LiHe⁴⁺ at a bond length of 1 in a spheroidal cavity: a lower bound from the local energy, built term by term

An electron moves around two fixed nuclei on the z axis: A, of charge 3, at z = −0.5, and B, of charge 2, at z = 0.5. Its distances are a from A and b from B. A hard wall confines it to a + b ≤ 4. E is the ground-state energy. In atomic units, without the constant Coulomb energy between A and B,
  H = −∇²/2 + V, with V = −3/a − 2/b.
A large variational calculation gives E ≈ −6.64295 (computed). The task is to prove a lower bound without a basis set.

Use the prolate spheroidal coordinates λ = a + b and μ = a − b, and let p = λ² − μ², so that 1 ≤ λ ≤ 4, −1 ≤ μ ≤ 1 and V = 2μ/p − 10λ/p. The lowest state is unique and has no nodes, so it is a function of λ and μ. With Δ = ∇²,
  |∇λ|² = 4(λ² − 1)/p, |∇μ|² = 4(1 − μ²)/p, ∇λ·∇μ = 0, Δλ = 8λ/p, Δμ = −8μ/p.

The local energy of φ = exp(−S) is
  W = Hφ/φ = V + ΔS/2 − |∇S|²/2.
For any state ψ of this form, integration by parts gives ⟨ψ|H − W|ψ⟩ = ∫|∇ψ − ψ∇φ/φ|²/2 ≥ 0, so E ≥ inf W (Barta's inequality). Here S must be finite inside the region. It may have cusps, but no kink across a surface, which would add a delta function to W. W is concave in the coefficients of S, so optimizing them is a convex problem with one constraint for each configuration, and only a few constraints are active. Adding a multiple of f to S changes W at the rate Δf/2 − ∇S·∇f. It can raise the best bound by at most its coefficient times the sum of these rates, weighted by the active constraints' Lagrange multipliers. Limits are for ε → 0⁺. Where W diverges, the constraint is that its leading coefficient is not negative, and the rates are those of that coefficient. The rates use the printed coefficients. Multipliers and optimized values are only computed. The multipliers add up to 1, apart from those where W diverges, and negligible ones are left out. “Proved” means that W ≥ the bound, with its denominators cleared, was verified rigorously for all configurations by Bernstein subdivision. Proved bounds are rounded down, and the gaps and their percentages come from the bounds and E as printed.

Start with S = αλ + βμ + γ ln(4 − λ), for which
  W = −2β²(1 − μ²)/p + 2(2α − 5)λ/p + 2(1 − 2β)μ/p − 4γλ/(p(4 − λ)) − 2γ(λ² − 1)/(p(4 − λ)²) − 2(α − γ/(4 − λ))²(λ² − 1)/p.
With γ = 0, β = 0.5 and α = 2.5, E ≥ −12.5 is proved, which leaves a gap of 5.9 to the computed E.
At the optimum, the active constraints are:
  (1) λ = 1.5, μ = 1 (on the axis, 0.25 from B): multiplier 1
  (2) λ = 1, μ = ε − 1 (at A): εW → 2α + 2β − 2γ/3 − 6, multiplier 2.1
  (3) λ = 1 + ε, μ = 1 (at B): εW → 2α − 2β − 2γ/3 − 4, multiplier 0.5
  (4) λ = 4 − ε, μ = 0 (at the wall, in the midplane): ε²W → −15γ²/8 − 15γ/8, multiplier 0.014
Constraint (1) lies on μ = 1, where
  W = −4γλ/((4 − λ)(λ² − 1)) − 2γ/(4 − λ)² + 2(1 − 2β)/(λ² − 1) + 2(2α − 5)λ/(λ² − 1) − 2(α − γ/(4 − λ))².

Each new term comes from a scan of simple ones, with constants sized from the variational wave function. Every candidate in turn is added, with all the coefficients roughly optimized, and one is picked by how much of the gap it closes, with a penalty for a long Δf. The other candidates shown are sampled afterwards, favouring those that gain, but leaving out any that beat it or nearly tie. Pairs of the candidates shown are tried too, though some may be skipped. A pair is kept only if it looks clearly better than those tried that include the term picked and have no tiny coefficient. The search also tries dropping a term that it added earlier, or changing any constant in it. These tries are reported only when they are adopted.

Round 1. About 40 candidates are tried for a term δf, including these:
  f = μ²/(1 + μ²), Δf = (8(1 − 3μ²)/(1 + μ²) + 8(7μ⁴ − 5μ²)/(1 + μ²)² + 32(μ⁴ − μ⁶)/(1 + μ²)³)/p.
  f = λ², Δf = 8(3λ² − 1)/p.
  f = μ/λ, Δf = −8(μ/λ³ + μ/λ)/p.
  f = λμ, Δf = 0.
  f = 1/(3 − μ), Δf = (8(1 − μ²)/(3 − μ)³ − 8μ/(3 − μ)²)/p.
  f = λμ², Δf = 8(λ − 2λμ²)/p.
With all the coefficients optimized again:
  f | rates at (1), (2), (3), (4) | weighted sum | best δ | bound
  μ²/(1 + μ²) | −1.6, −1, −1, 0 | −4.2 | −1.2 | −8.1
  λ² | −11.6, 4, 4, 0 | −1.2 | no gain (meaning under about 1% of what is left to gain)
  μ/λ | 1.4, 4, −4, 0 | 7.8 | no gain
  λμ | −10, 0, 0, 0 | −10 | no gain
  1/(3 − μ) | −0.8, 0.13, −0.5, 0 | −0.78 | −14 | −6.8
  λμ² | −15, −2, −2, 0 | −20 | −0.56 | −8.4
Keep 1/(3 − μ), so that S = αλ + βμ + γ ln(4 − λ) + δ/(3 − μ).
With δ = −14, γ = −0.2, β = 2.24 and α = 1.6, E ≥ −6.851 is proved, which leaves a gap of 0.21.
At the optimum, the active constraints are:
  (1) λ = 1.31, μ = 0.6 (0.36 from B): multiplier 0.55
  (2) λ = 1.307, μ = −0.85 (0.23 from A): multiplier 0.39
  (3) λ = 3.4, μ = −1 (on the axis, 1.2 from A): multiplier 0.06
Constraint (3) lies on μ = −1, where
  W = −4γλ/((4 − λ)(λ² − 1)) − 2γ/(4 − λ)² + (16β + δ − 8)/(4(λ² − 1)) + 2(2α − 5)λ/(λ² − 1) − 2(α − γ/(4 − λ))².

Round 2. About 35 candidates are tried for a term ηf, including these:
  f = 1/(1.5 − μ), Δf = (8(1 − μ²)/(1.5 − μ)³ − 8μ/(1.5 − μ)²)/p.
  f = ln(0.3 + λ + μ), Δf = (8(λ − μ)/(0.3 + λ + μ) + 4(μ² − λ²)/(0.3 + λ + μ)²)/p.
  f = ln(5 + λ² − μ²), Δf = (16(λ² − μ² − λ⁴ + μ⁴)/(5 + λ² − μ²)² − 8(2 − 3λ² − 3μ²)/(5 + λ² − μ²))/p.
  f = ln(1 + μ²), Δf = (8(1 − 3μ²)/(1 + μ²) + 16(μ⁴ − μ²)/(1 + μ²)²)/p.
  f = μ²/λ, Δf = 8(1/λ − μ²/λ³ − 3μ²/λ)/p.
With all the coefficients optimized again:
  f | rates at (1), (2), (3) | weighted sum | best η | bound
  1/(1.5 − μ) | 0.85, 0.45, 0.061 | 0.65 | 0.20 | −6.769
  ln(0.3 + λ + μ) | −0.90, −0.21, −2.5 | −0.73 | −0.0073 | −6.838
  ln(5 + λ² − μ²) | 0.22, 0.75, −2.9 | 0.24 | 0.30 | −6.793
  ln(1 + μ²) | −0.59, −1.9, −0.38 | −1.1 | −0.13 | −6.737
  μ²/λ | 0.42, −1.0, 0.44 | −0.13 | no gain
Keep ln(1 + μ²), so that S = αλ + βμ + γ ln(4 − λ) + δ/(3 − μ) + η ln(1 + μ²).
With η = −0.13, δ = −10, γ = −0.21, β = 1.865 and α = 1.587, E ≥ −6.739 is proved, which leaves a gap of 0.096.
At the optimum, the active constraints are:
  (1) λ = 1.311, μ = −0.47 (0.42 from A): multiplier 0.62
  (2) λ = 1.31, μ = −1 (on the axis, 0.16 from A): multiplier 0.17
  (3) λ = 1.31, μ = 0.68 (0.32 from B): multiplier 0.15
  (4) λ = 3.4, μ = −1 (on the axis, 1.2 from A): multiplier 0.06

Round 3. About 35 candidates are tried for a term ζf, including these:
  f = μ², Δf = 8(1 − 3μ²)/p.
  f = λ/(5 + λ), Δf = (8λ/(5 + λ) + 8(1 − 2λ²)/(5 + λ)² + 8(λ³ − λ)/(5 + λ)³)/p.
  f = ln(0.3 + λ + μ).
  f = μ⁵, Δf = 40(2μ³ − 3μ⁵)/p.
  f = ln(10 + λ²), Δf = (8(3λ² − 1)/(10 + λ²) + 16(λ² − λ⁴)/(10 + λ²)²)/p.
  f = λ/(2 + λ), Δf = (8λ/(2 + λ) + 8(1 − 2λ²)/(2 + λ)² + 8(λ³ − λ)/(2 + λ)³)/p.
  f = λμ².
With all the coefficients optimized again:
  f | rates at (1), (2), (3), (4) | weighted sum | best ζ | bound
  μ² | 3.12, −11.2, −0.970, −0.758 | −0.16 | −0.021 | −6.735
  λ/(5 + λ) | 0.00013, 0.0029, 0.0017, −0.49 | −0.029 | −1.5 | −6.700
  ln(0.3 + λ + μ) | −2.2, 4.9, −1.1, −2.5 | −0.85 | −0.0061 | −6.734
  μ⁵ | −2.4, 28, 3.3, 1.9 | 3.9 | 0.0026 | −6.733
  ln(10 + λ²) | 0.18, 0.39, 0.22, −2.1 | 0.085 | 0.55 | −6.687
  λ/(2 + λ) | −0.050, −0.10, −0.057, −0.49 | −0.086 | −0.66 | −6.684
  λμ² | 4.2, −14, −1.1, −9.0 | −0.48 | no gain
Keep λ/(2 + λ), so that S = αλ + βμ + γ ln(4 − λ) + δ/(3 − μ) + η ln(1 + μ²) + ζλ/(2 + λ).
With ζ = −0.66, η = −0.13, δ = −9.86, γ = −0.009, β = 1.85 and α = 1.78, E ≥ −6.687 is proved, which leaves a gap of 0.044.
At the optimum, the active constraints are:
  (1) λ = 1.171, μ = −0.46 (0.36 from A): multiplier 0.4785
  (2) λ = 2, μ = −1 (on the axis, 0.50 from A): multiplier 0.31
  (3) λ = 1.195, μ = 0.68 (0.26 from B): multiplier 0.12
  (4) λ = 1.21, μ = −1 (on the axis, 0.11 from A): multiplier 0.07
  (5) λ = 3, μ = −1 (on the axis, 1.0 from A): multiplier 0.02
  (6) λ = 3.1, μ = −0.5 (1.3 from A): multiplier 0.0009
  (7) λ = 3.1, μ = 0.7 (1.2 from B): multiplier 0.0006

Round 4. About 30 candidates are tried for a term κf, including these:
  f = μ⁴, Δf = 16(3μ² − 5μ⁴)/p.
  f = 1/λ², Δf = 8(1/λ² − 3/λ⁴)/p.
  f = μ⁵.
  f = λ⁴, Δf = 16(5λ⁴ − 3λ²)/p.
  f = ln(λ² + μ²), Δf = 8(2 + λ² + μ²)/(λ² + μ²)².
  f = μ²/λ.
  f = 1/(1.5 − μ).
With all the coefficients optimized again:
  f | best κ | bound
  μ⁴ | −0.0039 | −6.682
  1/λ² | no gain
  μ⁵ | 0.0029 | −6.680
  λ⁴ | −0.0034 | −6.679
  ln(λ² + μ²) | no gain
  μ²/λ | no gain
  1/(1.5 − μ) | 0.11 | −6.671
Keep 1/(1.5 − μ), so that S = αλ + βμ + γ ln(4 − λ) + δ/(3 − μ) + η ln(1 + μ²) + ζλ/(2 + λ) + κ/(1.5 − μ).
With κ = 0.107, ζ = −0.66, η = −0.12, δ = −10.17, γ = −0.01, β = 1.865 and α = 1.7775, E ≥ −6.672 is proved, which leaves a gap of 0.029.
At the optimum, the active constraints are:
  (1) λ = 1.172, μ = −0.53 (0.32 from A): multiplier 0.488
  (2) λ = 2.01, μ = 0.76 (0.63 from B): multiplier 0.27
  (3) λ = 1.209, μ = −0.93 (0.14 from A): multiplier 0.15
  (4) λ = 2, μ = −0.93 (0.54 from A): multiplier 0.07
  (5) λ = 3.1, μ = 0.8 (1.2 from B): multiplier 0.01
  (6) λ = 3.1, μ = −0.5 (1.3 from A): multiplier 0.01
  (7) λ = 1.2, μ = 1 (on the axis, 0.10 from B): multiplier 0.002

Round 5. About 30 candidates are tried for a term νf, including these:
  f = 1/λ².
  f = μ⁴.
  f = μ⁴/λ², Δf = 24(2μ²/λ² − μ⁴/λ⁴ − 3μ⁴/λ²)/p.
  f = λ³, Δf = 24(2λ³ − λ)/p.
  f = μ².
With all the coefficients optimized again:
  f | best ν | bound
  1/λ² | no gain
  μ⁴ | 0.0015 | −6.6706
  μ⁴/λ² | no gain
  λ³ | −0.0021 | −6.6704
  μ² | 0.048 | −6.6653
Keep μ², so that S = αλ + βμ + γ ln(4 − λ) + δ/(3 − μ) + η ln(1 + μ²) + ζλ/(2 + λ) + κ/(1.5 − μ) + νμ².
With ν = 0.05, κ = 0.19, ζ = −0.66, η = −0.079, δ = −13.37, γ = −0.01, β = 2.1934 and α = 1.7765, E ≥ −6.666 is proved, which leaves a gap of 0.023.
At the optimum, the active constraints are:
  (1) λ = 1.19, μ = −0.52 (0.34 from A): multiplier 0.4995
  (2) λ = 2, μ = 0.6 (0.70 from B): multiplier 0.26
  (3) λ = 1.17, μ = −1 (on the axis, 0.085 from A): multiplier 0.08
  (4) λ = 2, μ = −0.5 (0.75 from A): multiplier 0.08
  (5) λ = 2, μ = 1 (on the axis, 0.50 from B): multiplier 0.03
  (6) λ = 3.1, μ = 0.6 (1.3 from B): multiplier 0.03
  (7) λ = 1.192, μ = 0.62 (0.29 from B): multiplier 0.02
  (8) λ = 3, μ = 1 (on the axis, 1.0 from B): multiplier 0.0005

Round 6. About 25 candidates are tried for a term τf, including these:
  f = λμ.
  f = λ³.
  f = μ⁴.
  f = λ⁴.
  f = ln(0.5 + λ − μ), Δf = (8(λ + μ)/(0.5 + λ − μ) + 4(μ² − λ²)/(0.5 + λ − μ)²)/p.
  f = ln(0.1 + μ²), Δf = (8(1 − 3μ²)/(0.1 + μ²) + 16(μ⁴ − μ²)/(0.1 + μ²)²)/p.
  f = μ⁴/λ².
With all the coefficients optimized again:
  f | best τ | bound
  λμ | no gain
  λ³ | −0.0022 | −6.6647
  μ⁴ | −0.0038 | −6.6636
  λ⁴ | −0.0034 | −6.6601
  ln(0.5 + λ − μ) | no gain
  ln(0.1 + μ²) | −0.0016 | −6.6613
  μ⁴/λ² | no gain
Keep λ⁴, so that S = αλ + βμ + γ ln(4 − λ) + δ/(3 − μ) + η ln(1 + μ²) + ζλ/(2 + λ) + κ/(1.5 − μ) + νμ² + τλ⁴.
With τ = −0.0034, ν = 0.05, κ = 0.19, ζ = −0.28, η = −0.079, δ = −13.36, γ = −0.85, β = 2.1922 and α = 1.4273, E ≥ −6.6606 is proved, which leaves a gap of 0.018.

In all, S = 1.4273λ + 2.1922μ − 0.85 ln(4 − λ) − 13.36/(3 − μ) − 0.079 ln(1 + μ²) − 0.28λ/(2 + λ) + 0.19/(1.5 − μ) + 0.05μ² − 0.0034λ⁴
gives E ≥ −6.6606. The gap is 0.30% of the first one. Optimized, all the terms give −6.6601, and leaving out one that was added earlier would give:
  without 1/(3 − μ): −6.719
  without ln(1 + μ²): −6.687
  without λ/(2 + λ): −6.687
  without 1/(1.5 − μ): −6.677
  without μ²: −6.666